Ground-state bootstrap of two coupled Kerr oscillators with two-photon driving

Bosonic modes a and b have, with no cut-off on the number of quanta,
  H = a†²a² + 2a†a + 0.5(a†² + a²) + b†²b² + 2b†b + 0.5(b†² + b²) − 0.5(a†b + b†a) − 0.25(a†b† + ab).
Bound its lowest eigenvalue E₀ on both sides.

Bounds, including derived ones, are rounded outwards (lower ones down, upper ones up). Widths and growth factors come from the printed numbers, and keep two significant digits.

Means are taken in a ground state, averaged over (a, b) → (−a, −b), (a, b) → (b, a) and complex conjugation, so they are real. The equations of motion are
  [a, H] = 2a†a² + a† + 2a − 0.25b† − 0.5b
  [b, H] = 2b†b² − 0.25a† − 0.5a + b† + 2b
Stationarity, ⟨[O, H]⟩ = 0, gives
  O = a²: 4⟨a†a³⟩ + 6⟨a²⟩ + 2⟨a†a⟩ − ⟨ab⟩ − 0.5⟨b†a⟩ + 1 = 0
  O = ab: 2⟨a†a²b⟩ + 2⟨b†ab²⟩ − 0.5⟨a²⟩ − 0.25⟨a†a⟩ + 4⟨ab⟩ + 2⟨b†a⟩ − 0.5⟨b²⟩ − 0.25⟨b†b⟩ − 0.25 = 0
  O = b²: 4⟨b†b³⟩ − ⟨ab⟩ − 0.5⟨b†a⟩ + 6⟨b²⟩ + 2⟨b†b⟩ + 1 = 0
No operator lowers the ground energy, so ⟨O†[H, O]⟩ ≥ 0:
  O = a: −2⟨a†²a²⟩ − ⟨a²⟩ − 2⟨a†a⟩ + 0.25⟨ab⟩ + 0.5⟨b†a⟩ ≥ 0
  O = a†: 2⟨a†²a²⟩ + ⟨a²⟩ + 6⟨a†a⟩ − 0.25⟨ab⟩ − 0.5⟨b†a⟩ + 2 ≥ 0
  O = a†a: −2⟨a²⟩ + 0.25⟨ab⟩ + 0.5⟨b†a⟩ ≥ 0
  O = a†b: 2⟨a†²b†a²b⟩ − 2⟨a†b†²ab²⟩ + 0.25⟨a†a²b⟩ + 0.5⟨a†b†a²⟩ + ⟨b†a²b⟩ − ⟨a†ab²⟩ + 4⟨a†b†ab⟩ − 0.25⟨b†ab²⟩ − 0.5⟨b†²ab⟩ − 2⟨b†²b²⟩ + 0.5⟨ab⟩ + 0.5⟨b†a⟩ − ⟨b²⟩ ≥ 0

For a short certificate, H equals −0.175 + Σ v†Gv, where the positive pivots of G's Gaussian elimination show that it is a sum of squares:
  v = (b², a², 1), G = [1, 0, 0.1693; 0, 1, 0.1693; 0.1693, 0.1693, 0.05968], pivots ≈ 1.0, 1.0, 0.0024
    v†Gv = a†²a² + b†²b² + 0.1693(a†² + a²) + 0.1693(b†² + b²) + 0.05968
  v = (b, a, b†, a†), G = [1.94234, −0.4714, 0.3307, −0.125; −0.4714, 1.94234, −0.125, 0.3307; 0.3307, −0.125, 0.05766, −0.0286; −0.125, 0.3307, −0.0286, 0.05766], pivots ≈ 1.9, 1.8, 2.6×10⁻⁴, 2.6×10⁻⁴
    v†Gv = 0.3307(a†² + a²) + 2a†a − 0.25(a†b† + ab) − 0.5(a†b + b†a) + 0.3307(b†² + b²) + 2b†b + 0.11532
So E₀ ≥ −0.175.

By themselves, squares O†O with O above degree 2 add nothing, since their leading terms can't cancel. They count in the rows that impose both ⟨O†O⟩ ≥ 0 and ⟨O†[H, O]⟩ ≥ 0. The table has the least and greatest ⟨H⟩ that the constraints allow, for all O up to a degree, from exactly checked semidefinite duals. The width between them is relative to 0.171, the best upper bound's gain over the best coherent state, whose energy is about 0.

constraints | free moments | lower | upper | width | seconds
squares only | 15 | −0.1722 | none | — | 0.03
both, degree 2 | 21 | −0.1721 | −0.1656 | 0.038 | 0.06
both, degree 3 | 44 | −0.170834407 | −0.17083417 | 1.4×10⁻⁶ | 0.2

A trial state with 30 oscillator states a mode gives E₀ ≤ −0.170834396. With constraints left out at degree 3, and a looser tolerance that alone can cost up to 2×10⁻⁹, each bound's distance from the opposite end of the best interval, [−0.170834407, −0.170834396], grows by the factor in brackets:

restriction | lower | upper
O above degree 2 only annihilates | −0.17160 (×70000) | −0.1662 (×20000)
O above degree 2 has at most one creation operator | −0.17083474 (×31) | −0.1663 (×19000)
no O above degree 2 mixes modes | −0.17083511 (×65) | −0.1708320 (×10)
⟨O†[H, O]⟩ ≥ 0 only to degree 2, stationarity kept | −0.170834408 (×1.1) | −0.1663 (×19000)
⟨O†O⟩ only to degree 2 | −0.17167 (×76000) | −0.170805 (×120)

With ⟨H⟩ at most the trial state's energy, the constraints bound other means, beside uncertified values.

mean of | certified at degree 3 | an optimum with squares only
a†a | [0.02781, 0.02783] | 0.028
a†²a² | [0.02806, 0.02807] | 0.029
a†² + a² | [−0.33348, −0.33347] | −0.34
a†b + b†a | [−0.01653, −0.01651] | −0.017
a†b† + ab | [0.05212, 0.05213] | 0.053
a†b†ab | [0.001480, 0.001482] | 0.0026

The vacuum gives E₀ ≤ 0. On the Fock states |0, 0⟩, |0, 2⟩, |1, 1⟩, |2, 0⟩, |2, 2⟩,
  H = [0, 0.5√2, −0.25, 0.5√2, 0; 0.5√2, 6, −0.5√2, 0, 0.5√2; −0.25, −0.5√2, 4, −0.5√2, −0.5; 0.5√2, 0, −0.5√2, 6, 0.5√2; 0, 0.5√2, −0.5, 0.5√2, 12],
and the vector (1, −0.11, 0.02, −0.11, 0.01) gives E₀ ≤ −0.1661. The ratio ⟨a†²a²⟩/⟨a†a⟩² is in [36.229, 36.295], so the quanta are bunched. The variance of a + a† is in [0.7221, 0.7222], below the vacuum's 1. The covariance of a†a and b†b is positive, in [0.0007054, 0.0007087].